Matching powers in a factorization for a sextic potential in three dimensions

(a) A particle in three dimensions has H = −∇² + V with V = r⁶ + r⁴ − 19r²/4 (ħ²/2m = 1). E₀ is its lowest energy. Choose the factorization so as to cancel as much of V as possible. Does it give E₀ exactly?
(b) As in (a), with V = 9r⁶/4 + 3r⁴/2 − 29r²/4.
(c) As in (a), with V = 9r⁶ + 3r⁴ − 59r²/4.

Bounds are rounded outwards (lower ones down, upper ones up). Percentages come from the rounded numbers as printed.

(a) The ground state has no node, so work among radial states. Here ∇²ψ = ψ″ + 2ψ′/r, with weight r².

For real W(r), integrating ‖ψ′ + Wψ‖² by parts gives H = A†A + U, with A = d/dr + W and U = V + div W − W², where div W = W′ + 2W/r (it is enough to treat ψ that vanish near r = 0). As A†A ≥ 0, E₀ ≥ inf U, and a number lies under U if the difference can be written with no negative term. Take W = ar³ + br, and cancel the coefficients in U of
  r⁶: 1 − a² = 0, take a = 1
  r⁴: 1 − 2ab = 1 − 2b = 0, so b = 1/2

With W = r³ + r/2,
  div W = 5r² + 3/2 and W² = r⁶ + r⁴ + r²/4
  U = 3/2
is constant. A annihilates χ = exp(−∫W), and χ = e^(−r⁴/4 − r²/4) has finite energy. So E₀ = 3/2 exactly.

For comparison: take ψ = (1 + 2r²)φ with φ = e^(−3r²/2), so that ψ′/φ = r − 6r³. Averaging over the normalized φ², ⟨rⁿ⁺²⟩/⟨rⁿ⟩ = (n + 3)/6, so ⟨r²⟩ = 1/2, ⟨r⁴⟩ = 5/12, ⟨r⁶⟩ = 35/72, ⟨r⁸⟩ = 35/48 and ⟨r¹⁰⟩ = 385/288. Then
  norm = ⟨4r⁴ + 4r² + 1⟩ = 5/3 + 2 + 1 = 14/3
  kinetic = ⟨36r⁶ − 12r⁴ + r²⟩ = 35/2 − 5 + 1/2 = 13
  potential = ⟨4r¹⁰ + 8r⁸ − 14r⁶ − 18r⁴ − 19r²/4⟩ = 385/72 + 35/6 − 245/36 − 15/2 − 19/8 = −11/2
and E₀ ≤ (13 − 11/2)/(14/3) = 45/28 < 1.608. That is too high by 2.5% of the zero-point energy (4.25).

(b) Take W = ar³ + br, and cancel the coefficients in U of
  r⁶: 9/4 − a² = 0, take a = 3/2
  r⁴: 3/2 − 2ab = 3/2 − 3b = 0, so b = 1/2

With W = 3r³/2 + r/2,
  div W = 15r²/2 + 3/2 and W² = 9r⁶/4 + 3r⁴/2 + r²/4
  U = 3/2
is constant. A annihilates χ = exp(−∫W), and χ = e^(−3r⁴/8 − r²/4) has finite energy. So E₀ = 3/2 exactly.

For comparison: take ψ = (1 + 5r²/2)φ with φ = e^(−15r²/8), so that ψ′/φ = 5r/4 − 75r³/8. Averaging over the normalized φ², ⟨rⁿ⁺²⟩/⟨rⁿ⟩ = 2(n + 3)/15, so ⟨r²⟩ = 2/5, ⟨r⁴⟩ = 4/15, ⟨r⁶⟩ = 56/225, ⟨r⁸⟩ = 112/375 and ⟨r¹⁰⟩ = 2464/5625. Then
  norm = ⟨25r⁴/4 + 5r² + 1⟩ = 5/3 + 2 + 1 = 14/3
  kinetic = ⟨5625r⁶/64 − 375r⁴/16 + 25r²/16⟩ = 175/8 − 25/4 + 5/8 = 65/4
  potential = ⟨225r¹⁰/16 + 165r⁸/8 − 569r⁶/16 − 139r⁴/4 − 29r²/4⟩ = 154/25 + 154/25 − 3983/450 − 139/15 − 29/10 = −1957/225
and E₀ ≤ (65/4 − 1957/225)/(14/3) = 971/600 < 1.62. That is too high by 2.3% of the zero-point energy (5.20).

(c) Take W = ar³ + br, and cancel the coefficients in U of
  r⁶: 9 − a² = 0, take a = 3
  r⁴: 3 − 2ab = 3 − 6b = 0, so b = 1/2

With W = 3r³ + r/2,
  div W = 15r² + 3/2 and W² = 9r⁶ + 3r⁴ + r²/4
  U = 3/2
is constant. A annihilates χ = exp(−∫W), and χ = e^(−3r⁴/4 − r²/4) has finite energy. So E₀ = 3/2 exactly.

For comparison: take ψ = (1 + 5r²)φ with φ = e^(−5r²/2), so that ψ′/φ = 5r − 25r³. Averaging over the normalized φ², ⟨rⁿ⁺²⟩/⟨rⁿ⟩ = (n + 3)/10, so ⟨r²⟩ = 3/10, ⟨r⁴⟩ = 3/20, ⟨r⁶⟩ = 21/200, ⟨r⁸⟩ = 189/2000 and ⟨r¹⁰⟩ = 2079/20000. Then
  norm = ⟨25r⁴ + 10r² + 1⟩ = 15/4 + 3 + 1 = 31/4
  kinetic = ⟨625r⁶ − 250r⁴ + 25r²⟩ = 525/8 − 75/2 + 15/2 = 285/8
  potential = ⟨225r¹⁰ + 165r⁸ − 1319r⁶/4 − 289r⁴/2 − 59r²/4⟩ = 18711/800 + 6237/400 − 27699/800 − 867/40 − 177/40 = −8697/400
and E₀ ≤ (285/8 − 8697/400)/(31/4) = 5553/3100 < 1.792. That is too high by 4.0% of the zero-point energy (7.35).